A one-dimensional complex A₅B with contact forces

The real line holds five bosons A of mass 1 and charge −1 and one particle B of mass 3 and charge 4. H = Σpᵢ²/2mᵢ + Σgᵢⱼδ(xᵢ − xⱼ) over 15 pairs (ħ = 1), with the charges' products g(AA) = 1 and g(AB) = −4. Is A₅B stable, and where is the bottom E of its spectrum?

Decimal bounds are rounded outwards (lower ones down, upper ones up). Percentages come from the printed bounds.

A pair of reduced mass μ has the cusp exp(−κ|x|), with κ = −μg: κ(AA) = −1 × 1/2 = −1/2 and κ(AB) = 4 × 3/4 = 3. So AB is bound at −½ × 3 × 4 = −6.

Hall–Post: the internal kinetic energy is the sum of the pairs' relative ones with weights (mᵢ + mⱼ)/8, and each weight divides that pair's energy. Dropping the AA repulsion leaves E ≥ −5 × 6/(1/2) = −60.

Barta: E is at least the least Hψ/ψ of any positive ψ. The product ψ of the 15 cusps cancels every δ, and decays in each gap at the rate a = Σκ of the pairs spanning it. With vᵢ = −∂ᵢ ln ψ/mᵢ, the three orderings up to reflection have
ordering | a | v | Hψ/ψ = −Σ½mv² | probability
AAAAAB | 1, 3, 6, 10, 15 | −1, −2, −3, −4, −5, 5 | −1/2 − 2 − 9/2 − 8 − 25/2 − 75/2 = −65 | 1/66
AAAABA | 1, 3, 6, 10, 1 | −1, −2, −3, −4, 3, 1 | −1/2 − 2 − 9/2 − 8 − 27/2 − 1/2 = −29 | 5/22
AAABAA | 1, 3, 6, 3, 1 | −1, −2, −3, 1, 2, 1 | −1/2 − 2 − 9/2 − 3/2 − 2 − 1/2 = −11 | 25/33
The least value, in AAAAAB, proves E ≥ −65. The probabilities go as 1/Πa, and averaging gives E ≤ −175/11 ≤ −15.9090.

The v need not be a gradient. Squaring ∂ᵢ + mᵢvᵢ proves E ≥ −max Σ½mv² whenever the separation speeds of two neighbours, before and after their exchange, add up to at least −2g: −2 for AA and 8 for AB. The optimum rounds to this, with v reversed and negated in mirror images.
ordering | v | Σ½mv²
AAAAAB | 0, −0.44, −1.44, −2.44, −3.44, 2.58 | 20.0118
AAAABA | −0.5, −1.5, −2.5, −3.5, 1.5, 3.48 | 19.9302
AAABAA | −1.5, −2.5, −3.5, 0.5, 3.5, 2.5 | 20
In AAABAA, for instance, AA has 2 × (−1) = −2, AB has 4 + 4 = 8 with AABAAA and BA has 3 + 5 = 8 with AAAABA. Hence E ≥ −20.0118.

For an upper bound, let the rate in a gap depend freely on the two groups that it separates: a = 1.8 for A–A₄B, 11.9 for B–A₅, 4.2 for A₂–A₃B, 9.4 for AB–A₄ and 6.8 for A₃–A₂B.
ordering | probability, rounded to sum to 1 | v | Σ½mv² | contacts Σga
AAAAAB | 0.0446 | −1.8, −2.4, −2.6, −2.6, −2.5, 119/30 | 37.99 | 1.8 + 4.2 + 6.8 + 9.4 − 47.6 = −25.4
AAAABA | 0.2951 | −1.8, −2.4, −2.6, −2.6, 38/15, 1.8 | 22.51 | 1.8 + 4.2 + 6.8 − 37.6 − 7.2 = −32
AAABAA | 0.6603 | −1.8, −2.4, −2.6, 13/15, 2.4, 1.8 | 13.51 | 1.8 + 4.2 − 27.2 − 16.8 + 1.8 = −36.2
The unrounded entries give E ≤ −17.2243, and sums of 3, 8 and 24 such functions, which lack in–out correlation between identical particles, give −17.2672, −17.3519 and −17.3912 (1.1 s).

Against E ≤ −17.3912, relative gaps are 245% for Hall–Post, 274% for Barta and 15% for the unrounded v, whose bound is −19.9769 (10 ms). Dropping the AA repulsion lowers that to −31.516.

The same bound on the fragments gives thresholds of at least −17.6777 for A + A₄B, at least −14.6958 for A₂ + A₃B, at least −10.8583 for A₃ + A₂B, −6 for AB + A₄ and 0 for B + A₅. The upper bound is not below the value for A + A₄B, so stability is left open.